Replacing an exponential by a rational function for a Gaussian well in three dimensions

(a) A particle in three dimensions has H = −∇² + V with V = −40e^(−r²) (ħ²/2m = 1). E₀ is its lowest energy with angular momentum ℓ = 2. Enclose E₀ using only rational arithmetic for the lower bound.
(b) As in (a), with V = −150e^(−r²).

Bounds are rounded outwards (lower ones down, upper ones up). Gaps and percentages come from the rounded numbers as printed.

(a) Writing ψ = r²Yf(r), with Y a spherical harmonic, makes f a radial function in 7 dimensions, with ∇²f = f″ + 6f′/r and weight r⁶.

For real W(r), integrating ‖f′ + Wf‖² by parts gives H = A†A + U, with A = d/dr + W and U = V + div W − W², where div W = W′ + 6W/r (it is enough to treat f that vanish near r = 0). As A†A ≥ 0, E₀ ≥ inf U, and a number lies under U if the difference can be written with no negative term. Cutting the series of e^(r²) makes the well deeper, so V may be replaced by a rational function under it.

With V ≥ −40/(1 + r²) and W = 9r/(r² + 2),
  div W − W² = −18(2r² − 7)/(r² + 2)²
  (r² + 1)(r² + 2)²(U + 41/4) = 41r⁶/4 − 99r⁴/4 + 12r² + 7 = (r² − 4/3)²(41r²/4 + 31/12) + 2r²/3 + 65/27 ≥ 0
so E₀ ≥ −41/4 = −10.25.

With V ≥ −40/(1 + r² + r⁴/2) and W = 10r/(r² + 2),
  div W − W² = −10(5r² − 14)/(r² + 2)²
  (r² + 2)²(r⁴ + 2r² + 2)(U + 25/4) = 25r⁸/4 − 25r⁶/2 + 95r⁴/2 − 40r² + 10 = (25/4)r⁴(r² − 1)² + 40(r² − 1/2)² + 5r⁴/4 ≥ 0
so E₀ ≥ −25/4 = −6.25.

With V ≥ −40/(1 + r² + r⁴/2 + r⁶/6) and W = 11r/(r² + 2),
  div W − W² = −22(3r² − 7)/(r² + 2)²
  (r² + 2)²(r⁶ + 3r⁴ + 6r² + 6)(U + 21/4) = 21r¹⁰/4 − 117r⁸/4 + 143r⁶/2 + 93r⁴/2 − 180r² + 90 = r²(r² − 1)²[(21/4)(r² − 25/14)² + 1345/112] + (491/4)(r² − 835/982)² + 9815/7856 ≥ 0
so E₀ ≥ −21/4 = −5.25.

Upper bound. With the true V, f = e^(−ar²/2) has ⟨H⟩ = 7a/2 − 40(a/(a + 1))^(7/2), least near a = 3.68. For a = 4, E₀ ≤ 14 − 40(4/5)^(7/2) = 14 − 1024√5/125 < −4.31.

So −5.25 ≤ E₀ ≤ −4.31, a gap of 7.6% of the kinetic energy (12.4). Numerically (uncertified) E₀ ≈ −4.630. On the same scale the lower bounds −10.25, −6.25 and −5.25 miss it by 45%, 13% and 5.0%, and the upper by 2.6%.

(b) With V ≥ −150/(1 + r²) and W = 20r/(r² + 2),
  div W − W² = −20(15r² − 14)/(r² + 2)²
  (r² + 1)(r² + 2)²(U + 80) = 80r⁶ − 50r⁴ + 20r² = 80r²(r² − 1/2)² + 30r⁴ ≥ 0
so E₀ ≥ −80.

With V ≥ −150/(1 + r² + r⁴/2) and W = 23r/(r² + 2),
  div W − W² = −46(9r² − 7)/(r² + 2)²
  (r² + 2)²(r⁴ + 2r² + 2)(U + 297/4) = 297r⁸/4 + 63r⁶/2 + 467r⁴/2 − 196r² + 38 = (r² − 1/3)²(297r⁴/4 + 81r² + 3789/25) + (12769/100)(r² − 46/113)² ≥ 0
so E₀ ≥ −297/4 = −74.25.

With V ≥ −150/(1 + r² + r⁴/2 + r⁶/6) and W = 47r/(2(r² + 2)),
  div W − W² = −47(37r² − 28)/(4(r² + 2)²)
  (r² + 2)²(r⁶ + 3r⁴ + 6r² + 6)(U + 443/6) = 443r¹⁰/6 + 985r⁸/12 + 7789r⁶/12 + 1159r⁴/2 − 1381r²/2 + 146 = (r² − 3/8)²(443r⁶/6 + 736r⁴/9 + 16928r²/27 + 9344/9) + 4009r⁸/72 + 252533r⁶/3456 ≥ 0
so E₀ ≥ −443/6 > −73.84.

Upper bound. With the true V, f = e^(−ar²/2) has ⟨H⟩ = 7a/2 − 150(a/(a + 1))^(7/2), least near a = 9.85. For a = 10, E₀ ≤ 35 − 150(10/11)^(7/2) < −72.45.

So −73.84 ≤ E₀ ≤ −72.45, a gap of 4.1% of the kinetic energy (34.3). Numerically (uncertified) E₀ ≈ −72.557. On the same scale the lower bounds −80.00, −74.25 and −73.84 miss it by 22%, 4.9% and 3.7%, and the upper by 0.31%.